Bounding H² instead of H: eight Pauli strings on four qubits

Each site has a spin ½ with Pauli matrices X, Y, Z, and a string is a product of these. Enclose the lowest eigenvalue E₀ of
  (a) H = −X₂ + 2Z₂ − X₁Z₄ + Z₁Y₄ − X₂Y₃ − 2X₂X₄ − Y₁Y₂Y₃ − 2X₁Y₂X₄
  (b) H = X₂ − Z₂ − 2X₁Z₄ + Z₁Y₄ − X₂Y₃ + 4X₂X₄ − Y₁Y₂Y₃ + X₁Y₂X₄
  (c) H = −X₂ + 3Z₂ − X₁Z₄ + 2Z₁Y₄ − 3X₂Y₃ + X₂X₄ − 3Y₁Y₂Y₃ − 2X₁Y₂X₄

Bounds are rounded outwards (lower ones down, upper ones up). Percentages come from the rounded numbers as printed.

(a) A sum Σ aP of mutually anticommuting strings squares to Σ a², so it is at least −√(Σ a²). Splitting the terms into such groups,
  2Z₂ − X₂Y₃ − Y₁Y₂Y₃ − 2X₁Y₂X₄ ≥ −√(4 + 1 + 1 + 4) = −√10
  −2X₂X₄ + Z₁Y₄ ≥ −√(4 + 1) = −√5
  −X₂ − X₁Z₄ ≥ −2 (term by term)
and E₀ ≥ −2 − √5 − √10 ≥ −7.3984.

In H², only commuting pairs leave cross terms:
  2(−X₂)(−X₁Z₄) = 2X₁X₂Z₄
  2(−X₂)(Z₁Y₄) = −2Z₁X₂Y₄
  2(−X₂)(−X₂Y₃) = 2Y₃
  2(−X₂)(−2X₂X₄) = 4X₄
  2(2Z₂)(−X₁Z₄) = −4X₁Z₂Z₄
  2(2Z₂)(Z₁Y₄) = 4Z₁Z₂Y₄
  2(−X₁Z₄)(Z₁Y₄) = 2Y₁X₄
  2(−X₁Z₄)(−X₂Y₃) = 2X₁X₂Y₃Z₄
  2(Z₁Y₄)(−X₂Y₃) = −2Z₁X₂Y₃Y₄
  2(Z₁Y₄)(−2X₁Y₂X₄) = −4Y₁Y₂Z₄
  2(−X₂Y₃)(−2X₂X₄) = 4Y₃X₄
So H² = 17 + 2X₁X₂Z₄ − 2Z₁X₂Y₄ + 2Y₃ + 4X₄ − 4X₁Z₂Z₄ + 4Z₁Z₂Y₄ + 2Y₁X₄ + 2X₁X₂Y₃Z₄ − 2Z₁X₂Y₃Y₄ − 4Y₁Y₂Z₄ + 4Y₃X₄.

Grouping again,
  4X₄ + 2X₁X₂Z₄ − 4X₁Z₂Z₄ ≤ √(16 + 4 + 16) = 6
  4Y₃X₄ − 4Y₁Y₂Z₄ − 2Z₁X₂Y₄ + 4Z₁Z₂Y₄ ≤ √(16 + 16 + 4 + 16) = 2√13
  2Y₃ + 2Y₁X₄ + 2X₁X₂Y₃Z₄ − 2Z₁X₂Y₃Y₄ ≤ 8 (term by term)
Thus H² ≤ 31 + 2√13 and E₀ ≥ −6.1816.

For an upper bound, take these blocks side by side (unnormalized, with Z = 1 on ↑):
  (1 + 3i)|↑↑↑⟩ + (3 + 2i)|↑↑↓⟩ + 4i|↑↓↑⟩ + (4 + 2i)|↑↓↓⟩ + (−1 + i)|↓↑↑⟩ + (−1 + i)|↓↑↓⟩ + (−2 + 4i)|↓↓↑⟩ − 5|↓↓↓⟩ on sites 1, 2 and 4, with ⟨X₂⟩ = ⟨X₁Z₄⟩ = 13/18, ⟨Z₂⟩ = −1/2, ⟨Y₁Y₂⟩ = 7/54, ⟨Z₁Y₄⟩ = −43/54, ⟨X₂X₄⟩ = 29/54, ⟨X₁Y₂X₄⟩ = 7/18
  |↑⟩ + i|↓⟩ on site 3, with ⟨Y₃⟩ = 1
A term's mean is the product of its parts' means in the blocks. This gives ⟨H⟩ = −13/18 + 2·(−1/2) − 13/18 − 43/54 − 13/18 − 2·(29/54) − 7/54 − 2·(7/18) = −107/18 ≤ −5.9444.

Hence −6.1816 ≤ E₀ ≤ −5.9444, a gap of 4.0% of the trial energy's depth below the spectrum's mean (at 0). Numerically (uncertified) E₀ ≈ −5.9710, so the lower bound has 89% of the slack.

(b) Grouping the terms,
  −Z₂ − X₂Y₃ ≥ −√(1 + 1) = −√2
  −Y₁Y₂Y₃ + 4X₂X₄ + X₁Y₂X₄ − 2X₁Z₄ ≥ −√(1 + 16 + 1 + 4) = −√22
  X₂ + Z₁Y₄ ≥ −2 (term by term)
and E₀ ≥ −2 − √2 − √22 ≥ −8.1047.

The cross terms are
  2(X₂)(−2X₁Z₄) = −4X₁X₂Z₄
  2(X₂)(Z₁Y₄) = 2Z₁X₂Y₄
  2(X₂)(−X₂Y₃) = −2Y₃
  2(X₂)(4X₂X₄) = 8X₄
  2(−Z₂)(−2X₁Z₄) = 4X₁Z₂Z₄
  2(−Z₂)(Z₁Y₄) = −2Z₁Z₂Y₄
  2(−2X₁Z₄)(Z₁Y₄) = 4Y₁X₄
  2(−2X₁Z₄)(−X₂Y₃) = 4X₁X₂Y₃Z₄
  2(Z₁Y₄)(−X₂Y₃) = −2Z₁X₂Y₃Y₄
  2(Z₁Y₄)(X₁Y₂X₄) = 2Y₁Y₂Z₄
  2(−X₂Y₃)(4X₂X₄) = −8Y₃X₄
So H² = 26 − 4X₁X₂Z₄ + 2Z₁X₂Y₄ − 2Y₃ + 8X₄ + 4X₁Z₂Z₄ − 2Z₁Z₂Y₄ + 4Y₁X₄ + 4X₁X₂Y₃Z₄ − 2Z₁X₂Y₃Y₄ + 2Y₁Y₂Z₄ − 8Y₃X₄.

Grouping again,
  8X₄ − 4X₁X₂Z₄ + 4X₁Z₂Z₄ ≤ √(64 + 16 + 16) = 4√6
  4Y₁X₄ + 2Y₁Y₂Z₄ ≤ √(16 + 4) = 2√5
  −8Y₃X₄ + 4X₁X₂Y₃Z₄ − 2Z₁Z₂Y₄ ≤ √(64 + 16 + 4) = 2√21
  −2Y₃ + 2Z₁X₂Y₄ − 2Z₁X₂Y₃Y₄ ≤ 6 (term by term)
Thus H² ≤ 32 + 2√5 + 4√6 + 2√21 and E₀ ≥ −7.4455.

For an upper bound, take these blocks side by side:
  (4 + 5i)|↑↑↑⟩ + 7|↑↑↓⟩ + (−3 − 3i)|↑↓↑⟩ + (−4 − i)|↑↓↓⟩ + 6i|↓↑↑⟩ + (−4 + 4i)|↓↑↓⟩ + (1 − 5i)|↓↓↑⟩ + (4 − 4i)|↓↓↓⟩ on sites 1, 2 and 4, with ⟨X₂⟩ = −234/251, ⟨Z₂⟩ = 65/251, ⟨X₁Z₄⟩ = 164/251, ⟨Y₁Y₂⟩ = −26/251, ⟨Z₁Y₄⟩ = −168/251, ⟨X₂X₄⟩ = −180/251, ⟨X₁Y₂X₄⟩ = −46/251
  |↑⟩ − i|↓⟩ on site 3, with ⟨Y₃⟩ = −1
This gives ⟨H⟩ = −234/251 − 65/251 − 2·(164/251) − 168/251 − (−234/251)·(−1) + 4·(−180/251) − (−26/251)·(−1) − 46/251 = −1821/251 ≤ −7.2549.

Hence −7.4455 ≤ E₀ ≤ −7.2549, a gap of 2.6% of the trial energy's depth below the spectrum's mean (at 0). Numerically E₀ ≈ −7.2815, so the lower bound has 86% of the slack.

(c) Grouping the terms,
  3Z₂ − 3X₂Y₃ − 3Y₁Y₂Y₃ − 2X₁Y₂X₄ ≥ −√(9 + 9 + 9 + 4) = −√31
  X₂X₄ + 2Z₁Y₄ ≥ −√(1 + 4) = −√5
  −X₂ − X₁Z₄ ≥ −2 (term by term)
and E₀ ≥ −2 − √5 − √31 ≥ −9.8039.

The cross terms are
  2(−X₂)(−X₁Z₄) = 2X₁X₂Z₄
  2(−X₂)(2Z₁Y₄) = −4Z₁X₂Y₄
  2(−X₂)(−3X₂Y₃) = 6Y₃
  2(−X₂)(X₂X₄) = −2X₄
  2(3Z₂)(−X₁Z₄) = −6X₁Z₂Z₄
  2(3Z₂)(2Z₁Y₄) = 12Z₁Z₂Y₄
  2(−X₁Z₄)(2Z₁Y₄) = 4Y₁X₄
  2(−X₁Z₄)(−3X₂Y₃) = 6X₁X₂Y₃Z₄
  2(2Z₁Y₄)(−3X₂Y₃) = −12Z₁X₂Y₃Y₄
  2(2Z₁Y₄)(−2X₁Y₂X₄) = −8Y₁Y₂Z₄
  2(−3X₂Y₃)(X₂X₄) = −6Y₃X₄
So H² = 38 + 2X₁X₂Z₄ − 4Z₁X₂Y₄ + 6Y₃ − 2X₄ − 6X₁Z₂Z₄ + 12Z₁Z₂Y₄ + 4Y₁X₄ + 6X₁X₂Y₃Z₄ − 12Z₁X₂Y₃Y₄ − 8Y₁Y₂Z₄ − 6Y₃X₄.

Grouping again,
  −2X₄ − 6X₁Z₂Z₄ + 6X₁X₂Y₃Z₄ ≤ √(4 + 36 + 36) = 2√19
  −6Y₃X₄ − 8Y₁Y₂Z₄ + 12Z₁Z₂Y₄ − 12Z₁X₂Y₃Y₄ ≤ √(36 + 64 + 144 + 144) = 2√97
  6Y₃ + 4Y₁X₄ + 2X₁X₂Z₄ − 4Z₁X₂Y₄ ≤ 16 (term by term)
Thus H² ≤ 54 + 2√19 + 2√97 and E₀ ≥ −9.0783.

For an upper bound, take these blocks side by side:
  (2 − 3i)|↑↑⟩ − 4|↑↓⟩ + (2 − 3i)|↓↑⟩ + (2 + 4i)|↓↓⟩ on sites 1 and 4, with ⟨Y₁⟩ = ⟨X₄⟩ = ⟨X₁X₄⟩ = −16/31, ⟨X₁Z₄⟩ = 21/31, ⟨Z₁Y₄⟩ = −26/31
  (1 − 2i)|↑↑⟩ + (2 + i)|↑↓⟩ − 4i|↓↑⟩ + 4|↓↓⟩ on sites 2 and 3, with ⟨X₂⟩ = ⟨X₂Y₃⟩ = 16/21, ⟨Y₂⟩ = ⟨Y₂Y₃⟩ = −8/21, ⟨Z₂⟩ = −11/21
This gives ⟨H⟩ = −16/21 + 3·(−11/21) − 21/31 + 2·(−26/31) − 3·(16/21) + (16/21)·(−16/31) − 3·(−16/31)·(−8/21) − 2·(−16/31)·(−8/21) = −1812/217 ≤ −8.3502.

Hence −9.0783 ≤ E₀ ≤ −8.3502, a gap of 8.7% of the trial energy's depth below the spectrum's mean (at 0). Numerically E₀ ≈ −8.9611, so the upper bound has 84% of the slack.